An organic radical with 16 nuclei, in a field

An electron spin 1/2 has H = 100 Sᶻ + Σ A S·I (model values, MHz) with 3 × ¹H (I = 1/2, A = 8), 6 × ²H (I = 1, A = 1), 6 × ¹⁹F (I = 1/2, A = −12) and 1 × ¹⁴N (I = 1, A = −50). Bound the lowest energy E at M = Sᶻ + Σ Iᶻ = −5, 0 and 4.

Bounds are rounded outwards (lower ones down, upper ones up), and the pieces' minima and the coefficients in Hψ/ψ are rounded down. Gains and percentages come from the printed bounds.

A star of bonds has no sign problem, so by Perron–Frobenius each group's total spin K is maximal in the lowest state, K = (3/2, 6, 3, 1). Give each a piece A S·K + βSᶻ − μm, with m = Sᶻ + Kᶻ. These sum to H − μM if Σβ = 100 + 3μ, and then E ≥ μM + the sum of their minima. Their lower Breit–Rabi levels are −A/4 − μm − ½√(A²(K+½)² + 2Aβm + β²), or AK/2 ± β/2 − μm in the stretched states m = ±(K+½). With μ = 0, β = (83, 17, 0, 0) gives E ≥ −48.025 − 11.633 − 18.000 − 25.000 = −102.658 at every M.

Barta's bound is E ≥ min Hψ/ψ for any ψ > 0, with the off-diagonal elements made negative. View a group as 2K qubits with n up, and take ψ = Π zⁿ. To the diagonal energy, flip-flops add −Σ|A|z(2K − n)/2 with the electron up, and −Σ|A|n/(2z) with it down.

M = −5. The basis state Sᶻ = −1/2, Kᶻ = (3/2, −2, −3, −1) gives E ≤ −(100 + 8×3/2 − 1×2 + 12×3 + 50×1)/2 = −98. With μ = −0.54 the minima are:
  A = 8, β = 69.3, at m = 1: −2 + 0.54 − ½√(16² + 1108.8 + 69.3²) ≥ −40.727
  A = 1, β = 34.18, at m = −7/2: −0.25 − 1.89 − ½√(6.5² − 239.26 + 34.18²) ≥ −17.723
  A = −12, β = −3.5, at m = −7/2 (stretched): −18 + 1.75 − 1.89 ≥ −18.140
  A = −50, β = −1.6, at m = −1/2: 12.5 − 0.27 − ½√(75² − 80 + 1.6²) ≥ −25.011
So E ≥ −40.727 − 17.723 − 18.140 − 25.011 + 2.7 = −98.901. With z = (6.44, 3.7, 0.904, 0.977), Hψ/ψ is at least:
  electron up, Σn = 6: −96.874 + 29.76n₁ + 2.35n₂ − 0.576n₃ − 0.575n₄, least at (0, 0, 6, 0): −100.33
  electron down, Σn = 7: −84 − 4.622n₁ − 0.636n₂ − 0.638n₃ − 0.589n₄, least at (3, 0, 4, 0): −100.418
So E ≥ −100.418 by Barta. Diagonalizing 119 states certifies [−98.46808, −98.46807], with ⟨Kᶻ⟩ ≈ (1.48, −2.00, −2.99, −0.99).

M = 0. The basis state Sᶻ = −1/2, Kᶻ = (3/2, 3, −3, −1) gives E ≤ −(100 + 8×3/2 + 1×3 + 12×3 + 50×1)/2 = −100.5. With μ = −0.46 the minima are:
  A = 8, β = 71, at m = 1: −2 + 0.46 − ½√(16² + 1136 + 71²) ≥ −41.643
  A = 1, β = 31.62, at m = 5/2: −0.25 + 1.15 − ½√(6.5² + 158.1 + 31.62²) ≥ −16.422
  A = −12, β = −3, at m = −7/2 (stretched): −18 + 1.5 − 1.61 ≥ −18.110
  A = −50, β = −1, at m = −3/2 (stretched): −25 + 0.5 − 0.69 ≥ −25.190
So E ≥ −41.643 − 16.422 − 18.110 − 25.190 = −101.365. With z = (6.2, 6.2, 1, 1), Hψ/ψ is at least:
  electron up, Σn = 11: −113.6 + 28.8n₁ + 3.6n₂, least at (0, 3, 6, 2): −102.8
  electron down, Σn = 12: −84 − 4.646n₁ − 0.581n₂, least at (3, 9, 0, 0): −103.167
So E ≥ −103.167 by Barta. Diagonalizing 168 states certifies [−100.94750, −100.94749], with ⟨Kᶻ⟩ ≈ (1.48, 3.00, −2.99, −0.99).

M = 4. The basis state Sᶻ = −1/2, Kᶻ = (3/2, 6, −2, −1) gives E ≤ −(100 + 8×3/2 + 1×6 + 12×2 + 50×1)/2 = −96. With μ = 3.6 the minima are:
  A = 8, β = 36, at m = 1: −2 − 3.6 − ½√(16² + 576 + 36²) ≥ −28.666
  A = 1, β = 6, at m = 11/2: −0.25 − 19.8 − ½√(6.5² + 66 + 6²) ≥ −26.056
  A = −12, β = 56.8, at m = −5/2: 3 + 9 − ½√(42² + 3408 + 56.8²) ≥ −33.821
  A = −50, β = 12, at m = −1/2: 12.5 + 1.8 − ½√(75² + 600 + 12²) ≥ −25.604
So E ≥ −28.666 − 26.056 − 33.821 − 25.604 + 14.4 = −99.747. With z = (5, 17, 2.5, 1.2), Hψ/ψ is at least:
  electron up, Σn = 15: −228 + 24n₁ + 9n₂ + 9n₃ + 5n₄, least at (0, 12, 1, 2): −101
  electron down, Σn = 16: −84 − 4.8n₁ − 0.53n₂ + 3.6n₃ + 4.166n₄, least at (3, 12, 1, 0): −101.16
So E ≥ −101.16 by Barta. Diagonalizing 139 states certifies [−98.0169, −98.0168], with ⟨Kᶻ⟩ ≈ (1.48, 6.00, −2.03, −0.96).

Each bound's distance from the upper end of E's enclosure, relative to that end's gain below the basis state. The last two bounds optimize a log ψ that is quadratic in the n's:
M | gain | pieces | Barta | quadratic, lower | quadratic, upper
−5 | 0.46807 | 92% | 417% | −98.639 (37%) | −98.46744 (0.13%)
0 | 0.44749 | 93% | 496% | −101.113 (37%) | −100.94689 (0.13%)
4 | 2.0168 | 86% | 156% | −98.48 (23%) | −98.0156 (0.060%)